Cutting a C₁₄H₁₄ hydrocarbon with one hexagon into fragments: lower bounds in the Hubbard model

The molecule is C₁₄H₁₄, with the SMILES C=CC1=C(C=C)C(=C)C(=C)C(=C)C1=C. Its 14 carbons, numbered in that order, have one π orbital each, and the 14 bonds are 1–2–3–4–5–6, 7–8, 9–10, 11–12, 13–14, 3–13, 4–7, 7–9, 9–11 and 11–13. The Hamiltonian is H = −Σ tᵢⱼhᵢⱼ + U Σ nᵢ↑nᵢ↓, where hᵢⱼ = Σσ (c†ᵢσ cⱼσ + h.c.) hops along a bond. The hopping tᵢⱼ is 0.9 on 2–3, 3–13, 4–5, 4–7, 7–9, 9–11 and 11–13, and 1.1 on the other bonds, with U = 2.

We bound E₀, the lowest energy of this finite lattice model with 14 π electrons, using interacting pieces of at most six atoms.

Bounds are rounded outwards (lower ones down, upper ones up, after a tiny safety margin that can shift even round values), unless marked “about”. Gaps and percentages come from the printed numbers.

From above, the best determinant found, which breaks spin symmetry with |n↑ − n↓| up to 0.43, gives −10.866 and a matrix-product state of bond dimension 200 gives E₀ ≤ −12.021, with a hopping energy of −16.7. For a lower bound, put xᵢ = nᵢ − 1 and qᵢ = xᵢ²/2. Since Σxᵢ = 0, the on-site terms equal 2Σqᵢ. If H is cut into pieces, E₀ is at least the sum of their lowest eigenvalues, each taken over all electron numbers N and spins S (Anderson's bound).

Start with the stars (an atom and its neighbours). A piece that lies inside a larger one is dropped. Each term is shared equally among those of the eight pieces that contain it. Like pieces share a row.

piece | how many | N, S | energy ≥
−1.1h₁₂ − 0.45h₂₃ + 2q₁ + q₂ + 0.5q₃ | 2 | 3, 1/2 | −1.7225
−0.45(h₂₃ + h₃,₁₃) − 0.55h₃₄ + q₂ + 0.5(q₃ + q₄) + (2/3)q₁₃ | 2 | 4, 1 | −1.3190
−0.45(h₃,₁₃ + h₁₁,₁₃) − 1.1h₁₃,₁₄ + 0.5q₃ + (2/3)(q₁₁ + q₁₃) + 2q₁₄ | 2 | 4, 1 | −1.9330
−0.45(h₇₉ + h₉,₁₁) − 1.1h₉,₁₀ + (2/3)(q₇ + q₉ + q₁₁) + 2q₁₀ | 2 | 4, 1 | −1.9250

So E₀ ≥ −2×1.7225 − 2×1.3190 − 2×1.9330 − 2×1.9250 = −13.7990. The pieces' ground states disagree: ⟨h₃,₁₃⟩ is 0.71 in {3, 11, 13, 14} but 1.02 in {2, 3, 4, 13} (the symmetry-averaged trial state has 0.68), and ⟨q₃⟩ is 0.048 in {1, 2, 3} but 0.215 in {2, 3, 4, 13} (the trial state has 0.183). Moving a little of a term to the piece where it contributes the higher energy raises the sum.

The next table tunes the shares, then adds a free-electron piece that spans the whole graph (its minimum is −Σ|one-electron levels|), and then lets overlapping pieces trade terms Sᵢ·Sⱼ, xᵢxⱼ and longer hops that cancel in the sum. A linking piece is a bond that those rings miss, with its neighbours if that makes at most six.

pieces | how many | atoms in each | equal | tuned | free piece | trades | gap/hopping energy | seconds
bonds | 14 | 2 | −21.918 | −21.862 | −15.102 | −15.102 | 18% | 1.1
stars | 8 | 3–4 | −13.799 | −12.558 | −12.558 | −12.553 | 3.2% | 1.3
connected triples | 20 | 3 | −15.985 | −14.323 | −13.600 | −13.586 | 9.4% | 2.2
hexagons with linking pieces | 7 | 4–6 | −14.093 | −12.506 | −12.506 | −12.486 | 2.8% | 14
connected sets of four | 34 | 4 | −16.252 | −12.558 | −12.558 | −12.527 | 3.0% | 10
bonds with all their neighbours | 8 | 5–6 | −13.952 | −12.406 | −12.406 | −12.286 | 1.6% | 24

For the bonds with all their neighbours, the three steps remove 80%, 0% and 6% of the equal shares' gap. Without the free piece, the tuned bonds do worse than simply dropping U, which gives about −17.82.

Here is a whole certificate on the bonds with all their neighbours, with the shares from the column “tuned” rounded. Copies are images under the twofold symmetry of H. A piece's slack is its mean in the symmetry-averaged trial state less its bound.

piece | copies | N, S | energy ≥ | slack
−1.1h₁₂ − 0.73h₂₃ − 0.25h₃₄ − 0.14h₃,₁₃ + 2(q₁ + q₂) + 0.84q₃ + 0.08q₄ − 0.01q₁₃ | 2 | 4, 0 or 6, 0 | −2.117 | 0.077
0.01(q₃ + q₄) | 1 | 2, 0 or 2, 1 | −0.001 | 0.005
−0.17h₂₃ − 0.3h₃₄ − 0.75h₃,₁₃ − 0.45h₁₁,₁₃ − 1.09h₁₃,₁₄ + 1.06q₃ + 0.01q₄ − 0.05q₁₁ + 2.01q₁₃ + 1.98q₁₄ | 2 | 6, 0 | −2.353 | 0.099
−0.01(h₃,₁₃ + h₉,₁₁ + h₁₁,₁₃ + h₁₃,₁₄) − 0.02h₁₁,₁₂ + 0.03(q₁₁ + q₁₂ + q₁₃) + 0.02q₁₄ | 2 | 6, 0 | −0.054 | 0.004
−0.44(h₇₉ + h₁₁,₁₃) − 1.08(h₉,₁₀ + h₁₁,₁₂) − 0.88h₉,₁₁ − 0.03(q₇ + q₁₃) + 2.02(q₉ + q₁₁) + 1.97(q₁₀ + q₁₂) | 1 | 6, 0 | −3.370 | 0.033

So E₀ ≥ −2×2.117 − 0.001 − 2×2.353 − 2×0.054 − 3.370 = −12.419. The slacks of all copies add up to 0.398, which is this certificate's gap, and 50% of that lies in the piece on {2, 3, 4, 11, 13, 14} and its image. The best entry in the table of all the cuts gives −12.286 ≤ E₀ ≤ −12.021.